Four neutrons in the 0i13/2 shell with a Gaussian force: bounds on the lowest I = 2 level

Four neutrons occupy one j = 13/2 orbit, a finite basis of 14 states, as in the simplest model of ¹⁸⁶Pb on a ¹⁸²Pb core. In MeV,
H = −2 n₀ − 0.61 n₂ − 0.32 n₄ − 0.22 n₆ − 0.16 n₈ − 0.12 n₁₀ − 0.09 n₁₂,
where n_J counts the pairs of angular momentum J = 0, 2, …, 12. The pair energies come, scaled and rounded, from an attraction ∝ exp(−r²/μ²) that acts only in even partial waves, with μ = 0.5 in units of the oscillator length. Bound E, the lowest of the four levels with total spin I = 2.

Bounds are rounded outwards (lower ones down, upper ones up), and the certificate's collected terms down. Gaps and percentages come from the printed numbers.

⟨H⟩ depends only on the mean n_J ≥ 0, so minimizing it under any conditions that every state obeys bounds E from below. There are 4·3/2 = 6 pairs, so E ≥ 6·(−2) = −12. Written as a sum over pairs, I² fixes X = 6 n₂ + 20 n₄ + 42 n₆ + 72 n₈ + 110 n₁₀ + 156 n₁₂ at I(I + 1) + 4·2·j(j + 1) = 6 + 390 = 396. These sum rules give −7.152, at n₀ = 45/13 and n₁₂ = 33/13.

The square of the rank-k multipole operator (k = 2, …, 13) can't be negative. Recoupled into pairs, it is G_k = 4 + 2 Σ R_k(J) n_J ≥ 0, with R_k(J) = −14{13/2 13/2 J; 13/2 13/2 k} (a 6j symbol). With v particles unpaired (the seniority), the quasi-spin Casimir gives n₀ = (4 − v)(12 − v)/28. The levels divide into 1 with v = 2 and 3 with v = 4, so n₀ ≤ 5/7.

Of these 13 inequalities the minimum violates seven. Each step imposes the violated one that raises the bound most. Only the closest runners-up are named, and bounds come from the unrounded minima.
1. Imposing n₀ ≤ 5/7 gives E ≥ −3.390, at n₀ = 5/7, n₂ = 20/7 and n₁₂ = 17/7. In its place, G₁₃ (which was −2.9) would give −4.531, G₃ (which was −4.7) would give −4.983 and G₇ (which was −3.5) would give −5.344.
2. G₃ = 4 − (48620 n₀ + 31603 n₂ + 2105 n₄ − 19994 n₆ − 16654 n₈ + 10725 n₁₀ + 17303 n₁₂)/24310 is −2.87 there. Imposing G₃ ≥ 0 gives E ≥ −3.023, at n₀ = 5/7, n₂ ≈ 1.926, n₈ ≈ 1.663 and n₁₂ ≈ 1.697. In its place, G₁₃ (which was −1.1) would give −3.054 and G₅ (which was −0.58) would give −3.334.
3. G₅ = 4 − (184756 n₀ + 39083 n₂ − 81415 n₄ − 2886 n₆ + 64614 n₈ − 60159 n₁₀ + 73931 n₁₂)/92378 is −0.765 there. Imposing G₅ ≥ 0 gives E ≥ −3.010, at n₀ = 5/7, n₂ ≈ 1.79, n₆ ≈ 1.14, n₈ ≈ 0.357 and n₁₂ ≈ 2.00.
Now all 13 hold. For a certificate, subtract the conditions with rounded multipliers, collect terms, and give all 6 pairs the lowest coefficient:
H ≥ H − 1.255 (5/7 − n₀) − 0.1292 G₃ − 0.01686 G₅ − 0.003002 (X − 396)
≥ −0.2919 − 0.4529 n₀ − 0.4530 n₂ − 0.3838 n₄ − 0.4529 n₆ − 0.4529 n₈ − 0.4042 n₁₀ − 0.4529 n₁₂
≥ −0.2919 − 6·0.4530 ≥ −3.010.
Leaving out one group at a time, the linear program falls to −4.178 without seniority and to −3.390 without the odd-rank G_k, and can spare the even-rank G_k.

Trial states in this sector bound E from above. One of greatest G₂, with n_J ≈ 0.53, 0.90, 1.49, 0.96, 0.12, 0.01, 1.99, gives E ≤ −2.503. The best I = 2 vector in 53 determinants (10 ms), with n_J ≈ 0.71, 1.12, 0.73, 0.72, 0.58, 0.64, 1.49, gives E ≤ −2.810. (The state of seniority 2 does as well, to three decimals.) The best vector's excess of 0.200 MeV over −3.010 comes from the certificate's terms (multiplier times value in the unrounded state), led by 0.1292·0.700 for G₃ (45%), 0.0692·0.731 for n₄ (25%), 0.0488·0.636 for n₁₀ (16%) and 0.01686·1.58 for G₅ (13%). The other 1% is rounding and smaller terms.

For O of the form a†a†a† (T1) or a†a†a (T2), the three-body terms of O†O + OO† ≥ 0 cancel, which leaves 34 matrix conditions on the n_J, of size ≤ 7. Step 3 violates 14, above all T2 at rank 7/2. That one implies −93 n₀ − 32 n₂ + 168 n₄ + 66 n₆ − 17 n₈ + 124 n₁₀ − 42 n₁₂ ≥ 0, where step 3 has −139, and this cut alone gives −2.950. With all 34, a minimum (uncertified) has n_J ≈ 0.71, 1.34, 0.42, 0.95, 0.48, 0.49, 1.61.
conditions | E ≥ | gap | time
sum rules | −7.152 | 271% | <1 ms
linear program | −3.010 | 12% | 1 ms
+ T1 | −3.010 | 12% | 20 ms
+ T2 | −2.869 | 3.7% | 60 ms
Gaps to the upper bound are shares of the 1.605 MeV of binding below −1.205, the mean energy of all states. So −2.869 ≤ E ≤ −2.810 MeV, with the lower bound from the T2 row, whose own certificate isn't printed.

Nearby spins have these numbers of levels, two lower bounds and upper bound.
I | levels | linear program | + T1, T2 | E ≤
0 | 2 | −4.21 | −4.21 | −4.20
2 | 4 | −3.01 | −2.87 | −2.81
3 | 1 | −2.09 | −1.92 | −1.45
4 | 5 | −2.97 | −2.84 | −2.52
5 | 3 | −2.04 | −1.87 | −1.49
6 | 5 | −2.91 | −2.78 | −2.42
7 | 3 | −1.96 | −1.80 | −1.42
8 | 6 | −2.81 | −2.68 | −2.36
The ground state lies at or below −4.20. Run on all 19 possible spins, listed or not, the linear program proves that it has I = 0, the least bound among the rest being −3.01 at I = 2.